Cutting the anion of triphenylene into fragments: lower bounds in the Hubbard model

The neutral parent is C₁₈H₁₂, with the SMILES c1ccc2c(c1)c1ccccc1c1ccccc21. Its 18 carbons, numbered in that order, have one π orbital each, and the 21 bonds are 1–2–3–4–5–6, 7–8–…–18, 1–6, 4–18, 5–7, 7–12 and 13–18. The Hamiltonian is H = −t Σ hᵢⱼ + U Σ nᵢ↑nᵢ↓, where hᵢⱼ = Σσ (c†ᵢσ cⱼσ + h.c.) hops along a bond. Here t = 1 and U = 3, so energies are in units of t.

We bound E₀, the lowest energy of this finite lattice model with 19 π electrons, using interacting pieces of at most six atoms.

Bounds are rounded outwards (lower ones down, upper ones up), unless marked “about”. Gaps and percentages come from the printed numbers.

From above, the best determinant found gives −9.901 and a matrix-product state of bond dimension 200 gives E₀ ≤ −12.002, with a hopping energy of −22.0. For a lower bound, put xᵢ = nᵢ − 1 and qᵢ = xᵢ²/2. Since Σxᵢ = 1, the on-site terms equal 3Σqᵢ + 1.5, and any multiple μ(Σxᵢ − 1) can be subtracted. If H is cut into pieces, E₀ is at least the sum of their lowest eigenvalues, each taken over all electron numbers N and spins S (Anderson's bound).

Start with the connected triples. Each term is shared equally among those of the 30 pieces that contain it. Here μ = 0.6, which leaves a constant of 2.1. Like pieces share a row.

piece | how many | N, S | energy ≥
−0.5(h₁₂ + h₂₃) + q₁ + q₂ + 0.75q₃ − 0.2(x₁ + x₂) − 0.15x₃ | 6 | 3, 1/2 | −0.940
−0.5h₁₆ − (1/3)h₅₆ + q₁ + 0.375q₅ + 0.75q₆ − 0.2x₁ − 0.075x₅ − 0.15x₆ | 6 | 3, 1/2 | −0.822
−(1/3)h₃₄ − 0.25h₄₅ + 0.75q₃ + 0.375(q₄ + q₅) − 0.15x₃ − 0.075(x₄ + x₅) | 12 | 3, 1/2 | −0.578
−0.25(h₄₅ + h₅₇) + 0.375(q₄ + q₅ + q₇) − 0.075(x₄ + x₅ + x₇) | 6 | 3, 1/2 | −0.507

So E₀ ≥ 2.1 − 6×0.940 − 6×0.822 − 12×0.578 − 6×0.507 = −18.450. The pieces' ground states disagree: ⟨h₃₄⟩ is 1.07 in {2, 3, 4} but 1.47 in {3, 4, 18} (the symmetry-averaged trial state has 1.06), and ⟨q₄⟩ is 0.094 in {2, 3, 4} but 0.191 in {4, 5, 18} (the trial state has 0.172). Moving a little of a term to the piece where it contributes the higher energy raises the sum.

The next table tunes the shares, then adds a free-electron piece that spans the whole graph (its minimum is −Σ|one-electron levels|), and then lets overlapping pieces trade terms Sᵢ·Sⱼ, xᵢxⱼ and longer hops that cancel in the sum. Each entry has its own tuned μ.

pieces | how many | atoms in each | equal | tuned | free piece | trades | gap/hopping energy | seconds
bonds | 21 | 2 | −27.01 | −26.89 | −18.99 | −18.99 | 32% | 1.3
stars (an atom and its neighbours) | 18 | 3–4 | −16.41 | −15.20 | −15.19 | −14.85 | 13% | 1.6
connected triples | 30 | 3 | −18.29 | −17.39 | −16.20 | −15.75 | 17% | 2.1
hexagons | 4 | 6 | −15.21 | −15.18 | −14.38 | −14.17 | 9.9% | 8.4
connected sets of four | 51 | 4 | −18.42 | −14.69 | −14.68 | −14.09 | 9.5% | 10
bonds with all their neighbours | 21 | 4–6 | −16.35 | −14.47 | −14.47 | −13.63 | 7.4% | 26

For the bonds with all their neighbours, the three steps remove 43%, 0% and 19% of the equal shares' gap. The connected sets of four end above the hexagons, although the latter have up to six atoms. Without the free piece, the tuned bonds do worse than simply dropping U, which gives about −24.59.

Here is a whole certificate on the hexagons, with the shares from the column “free piece” rounded. Here μ = 1, which leaves a constant of 2.5. Copies are images under the symmetries of H. A piece's slack is its mean in the symmetry-averaged trial state less its bound.

piece | copies | N, S | energy ≥ | slack
−0.95(h₁₂ + h₁₆ + h₂₃) − 0.65(h₃₄ + h₅₆) − 0.35h₄₅ + 3(q₁ + q₂ + q₃ + q₆) + 2(q₄ + q₅) − 0.95(x₁ + x₂ + x₃ + x₆) − 0.55(x₄ + x₅) | 3 | 7, 1/2 | −3.054 | 0.302
−0.2(h₄₅ + h₇,₁₂ + h₁₃,₁₈) − 0.3(h₄,₁₈ + h₅₇ + h₁₂,₁₃) + q₄ + q₅ + q₇ + q₁₂ + q₁₃ + q₁₈ − 0.35(x₄ + x₅ + x₇ + x₁₂ + x₁₃ + x₁₈) | 1 | 6, 0 | −0.990 | 0.567
−0.05(h₁₂ + h₁₆ + h₂₃ + h₈₉ + h₉,₁₀ + h₁₀,₁₁ + h₁₄,₁₅ + h₁₅,₁₆ + h₁₆,₁₇) − 0.35(h₃₄ + h₅₆ + h₇₈ + h₁₁,₁₂ + h₁₃,₁₄ + h₁₇,₁₈) − 0.45(h₄₅ + h₇,₁₂ + h₁₃,₁₈) − 0.7(h₄,₁₈ + h₅₇ + h₁₂,₁₃) − 0.05(x₁ + x₂ + x₃ + x₆ + x₈ + x₉ + x₁₀ + x₁₁ + x₁₄ + x₁₅ + x₁₆ + x₁₇) − 0.1(x₄ + x₅ + x₇ + x₁₂ + x₁₃ + x₁₈) | 1 | free | −6.836 | 1.013

So E₀ ≥ 2.5 − 3×3.054 − 0.990 − 6.836 = −14.488. The slacks of all copies add up to 2.486, which is this certificate's gap, and 41% of that lies in the free piece. The best entry in the table of all the cuts gives −13.63 ≤ E₀ ≤ −12.002.